Seven quantum particles joined as a network of 13 bonds: bounds from springs

Seven distinguishable particles of mass 1 move in the three-dimensional continuum at zero total momentum. They are bonded along 12, 14, 15, 16, 17, 23, 24, 25, 34, 35, 45, 46, 47, and H = Σpᵢ²/2mᵢ + Σ_bonds v(r), with ħ = 1. Bound the ground-state energy E for v = −1/r and v = r.

Bounds are rounded outwards (lower ones down, upper ones up), and the constants in their formulas in the safe direction. Percentages come from the printed numbers.

If the kinetic energy is at least Σap², with each p conjugate to its bond, then E is at least the sum of the lowest levels e(a) of ap² + v. The naive split divides each particle's 1/2m equally among its bonds. Any springs kr²/2 on the bonds give a split that wastes nothing: if their ground state has ⟨r²⟩ = (3/2)D on a bond, then a = kD²/2 and p = Σₗ⟨rₗ·r⟩pₗ/⟨r²⟩ (optimized Hall–Post). In the tables D, a and e are rounded down in turn, and sums count each bond of a row. For k = 1 the normal modes' z = ω² solve (z − 2)(z − 4)(z − 5)(z − 7)(z² − 8z + 11) = 0, and are 1.76, 2, 4, 5, 6.24, 7, so Σω = ΣD ≈ 12.12.
bonds | naive a | D | a
12, 15 | 1/10 + 1/8 = 9/40 | 0.89159 | 0.39746
14 | 1/10 + 1/12 = 11/60 | 0.79308 | 0.31448
16, 17 | 1/10 + 1/4 = 7/20 | 1.03794 | 0.53865
23, 35 | 1/8 + 1/6 = 7/24 | 0.95720 | 0.45811
24, 45 | 1/8 + 1/12 = 5/24 | 0.84657 | 0.35834
25 | 1/8 + 1/8 = 1/4 | 0.89442 | 0.39999
34 | 1/6 + 1/12 = 1/4 | 0.92004 | 0.42323
46, 47 | 1/12 + 1/4 = 1/3 | 1.02359 | 0.52386

For v = −1/r, scaling gives e(a) = −0.25/a. The best springs obey k ∝ 1/D^(3/2), solved by iteration (0.07 s) and rounded.
bond | naive e | e at k = 1 | tuned k | D | a | e
12 (×2) | −1.1112 | −0.6290 | 0.87 | 0.9708 | 0.4099 | −0.6100
14 | −1.3637 | −0.7950 | 1 | 0.8825 | 0.3894 | −0.6421
16 (×2) | −0.7143 | −0.4642 | 0.51 | 1.3812 | 0.4864 | −0.5140
23 (×2) | −0.8572 | −0.5458 | 0.74 | 1.0795 | 0.4311 | −0.5800
24 (×2) | −1.2000 | −0.6977 | 0.96 | 0.9073 | 0.3951 | −0.6328
25 | −1.0000 | −0.6251 | 0.88 | 0.9611 | 0.4064 | −0.6152
34 | −1.0000 | −0.5907 | 0.79 | 1.0344 | 0.4226 | −0.5916
46 (×2) | −0.7500 | −0.4773 | 0.53 | 1.3527 | 0.4848 | −0.5157
Summing over bonds gives E ≥ −12.6291 (naive), −7.6388 (k = 1) and −7.5539 (tuned k). Parabolas α + 0.185 kr²/2 that touch v lie above it, so envelope theory gives Σα + (3/2)Σω ≤ −10.0773 + 15.6264 × √0.185, and E ≤ −3.3561. A Gaussian with variances sD has ⟨H⟩ ≤ 3.9066/s − 10.008/√s, so E ≤ −6.4096 at s = 0.609. Write it as exp(−ρ²/4s). Any function of this hyperradius ρ sees at most −0.86814∇² − 40.662/ρ in 18 dimensions, the operator that reproduces those terms, so E ≤ −6.5900.
Thus −7.5539 ≤ E ≤ −6.5900. Relative to the best upper bound, the three splits fall short by 92%, 16% and 15%, and the envelope misses by 49%. Tuning the springs closes 8% of the gap left at k = 1.

For v = r, scaling gives e(a) ≥ 2.3381 a^(1/3). The best springs obey k ∝ 1/√D, solved by iteration (0.06 s) and rounded.
bond | naive e | e at k = 1 | tuned k | D | a | e
12 (×2) | 1.422 | 1.71907 | 0.94 | 0.92045 | 0.39819 | 1.72012
14 | 1.328 | 1.58998 | 1 | 0.81867 | 0.33511 | 1.62402
16 (×2) | 1.647 | 1.90238 | 0.86 | 1.10776 | 0.52766 | 1.88935
23 (×2) | 1.550 | 1.80240 | 0.91 | 0.99629 | 0.45163 | 1.79386
24 (×2) | 1.386 | 1.66071 | 0.97 | 0.86977 | 0.36690 | 1.67383
25 | 1.472 | 1.72271 | 0.94 | 0.92253 | 0.39999 | 1.72271
34 | 1.472 | 1.75545 | 0.93 | 0.95454 | 0.42368 | 1.75607
46 (×2) | 1.621 | 1.88481 | 0.87 | 1.08971 | 0.51654 | 1.87599
Summing over bonds gives E ≥ 19.524 (naive), 23.00688 (k = 1) and 23.00910 (tuned k). Parabolas α + 0.871 kr²/2 that touch v lie above it, so envelope theory gives Σα + (3/2)Σω ≤ 8.124 + 17.410 × √0.871, and E ≤ 24.373. A Gaussian with variances sD has ⟨H⟩ ≤ 4.3523/s + 20.451 √s, so E ≤ 23.076 at s = 0.566. Functions of its hyperradius see at most −0.96718∇² + 4.8878 ρ in 18 dimensions, so E ≤ 23.062.
Thus 23.00910 ≤ E ≤ 23.062. Relative to the best upper bound, the three splits fall short by 15%, 0.24% and 0.23%, and the envelope misses by 5.7%. Tuning the springs closes 4% of the gap left at k = 1.